Zero-point energy of HAgCl⁻ with the exact kinetic energy

In HAgCl⁻, let ρ₁ and ρ₂ be the vectors from the central Ag to H and Cl, in units of 1.643 and 2.419 Å, and θ the angle between them. Put uᵢ = 1/|ρᵢ|, zᵢ = 1 − uᵢ and d = cos θ + 1. With the commonest isotopes and the centre of mass removed, in cm⁻¹,

H = −6.196∇₁² − 0.08238∇₂² − (0.2417∇₁ + 0.1642∇₂)² + V₁ + V₂ + (6.196u₁² + 0.08238u₂²)(2170d − 100d²) + W,
V₁ = 114000z₁² − 45000z₁³ + 50000z₁⁶,
V₂ = 147000z₂² − 288000z₂³ + 40000000z₂⁶,
W = 12000z₁z₂.

The potential was fitted to B3LYP/def2-TZVPPD gradients near equilibrium, except for the sixth powers, which were added to keep each Vᵢ above most of its quadratic term. The rounded numbers define H. Bound the lowest of its levels E₀ ≤ E₁ ≤ … with zero angular momentum. All claims are about this model, not about experiment.

Bounds, including any figure marked "at least", are rounded outwards (lower ones down, upper ones up), and the coefficients of inequalities in the safe direction. Gaps and percentages come from the printed bounds.

Three steps lead to a solvable operator below H. The term with the sum of gradients is the central Ag atom's kinetic energy, which is nonnegative and is dropped. By Sturm's theorem V₁ ≥ 93000z₁² and V₂ ≥ 120000z₂². And completing squares, 12000z₁z₂ ≥ −1910z₁² − 18900z₂².

At zero angular momentum ψ depends only on the lengths ρᵢ and on c = cos θ, and on ρ₁ρ₂ψ each −∇ᵢ² acts as −∂²/∂ρᵢ² + uᵢ²L², with L² = −∂_c(1 − c²)∂_c. What is left therefore separates, since both bonds see the same angular operator L² + 2170d − 100d². Its lowest levels λ are at least 65.33 and 195.8, as found in Legendre polynomials with the potential among high degrees replaced by its minimum.

Each bond is then a Kratzer problem k(−∂²/∂ρ² + λu²) + Dz², with levels D(1 − g/n²) for g = D/k and n = v + ½ + √(g + λ + ¼), v = 0, 1, …. For Ag–H, k = 6.196 and D = 93000 − 1910 = 91090, so g ≈ 14701.4 and the lowest has n − √g ≈ 0.770133 and an energy of at least 1146.21. For Ag–Cl, k = 0.08238 and D = 120000 − 18900 = 101100, so g ≈ 1227240 and the lowest has n − √g ≈ 0.529599 and an energy of at least 96.59. Adding the two bonds' energies at the same λ, for quanta (v₁, v₂, angular), gives E₀ ≥ 1242.8 from (0, 0, 0), E₁ ≥ 1424.81 from (0, 1, 0), E₂ ≥ 1606.34 from (0, 2, 0) and E₃ ≥ 1787.37 from (0, 3, 0) (100 ms).

That bound on E₀ is 130.5 under the best upper bound below, or 9.5% of E₀. In the best trial state below (uncertified), the central atom's kinetic energy accounts for 24.2 of it, the lowered stretching curves for 86.4 and the cross terms for 15.2; the other 4.7 is gained by relaxing the state.

Now take ρ₁^135.8 exp(−135ρ₁) ρ₂^1160.5 exp(−1159ρ₂) (1 − cos θ)^66 times a polynomial in ρ₁, ρ₂ and cos θ. All integrals are rational multiples of its norm (3.2 s). The Ritz energy ε is an upper bound, and with E₁ ≥ 1424.81 and the variance σ², Temple's lower bound is ε − σ²/(1424.81 − ε), provided that the denominator is positive.

degree | functions | ε | σ² | Temple's bound | gap/E₀
0 | 1 | 1374.3 | 1818 | 1338.3 | 2.6%
2 | 10 | 1373.6 | 623.9 | 1361.3 | 0.90%
4 | 35 | 1373.347 | 3.589 | 1373.276 | 0.0052%
6 | 84 | 1373.34578 | 0.03507 | 1373.34509 | 5.0×10⁻⁵%
8 | 165 | 1373.34577 | 0.0003851 | 1373.34576 | 7.3×10⁻⁷%

So 1373.34576 ≤ E₀ ≤ 1373.34577 for HAgCl⁻. The harmonic frequencies of this H are 1688.3, 419.0, 419.0 and 253.1, and half their sum, 1389.7, is too high by at least 16. The best state has ⟨z₁⟩ = 0.0130, ⟨z₂⟩ = 0.00165 and ⟨d⟩ = 0.015, uncertified.

Gaps and ratios use the printed bounds unless stated. Intermediate decimals and uncertified values are each rounded from full precision, but the half sum and the gain from relaxing use the printed ones. The final lower bound is the row of degree 8.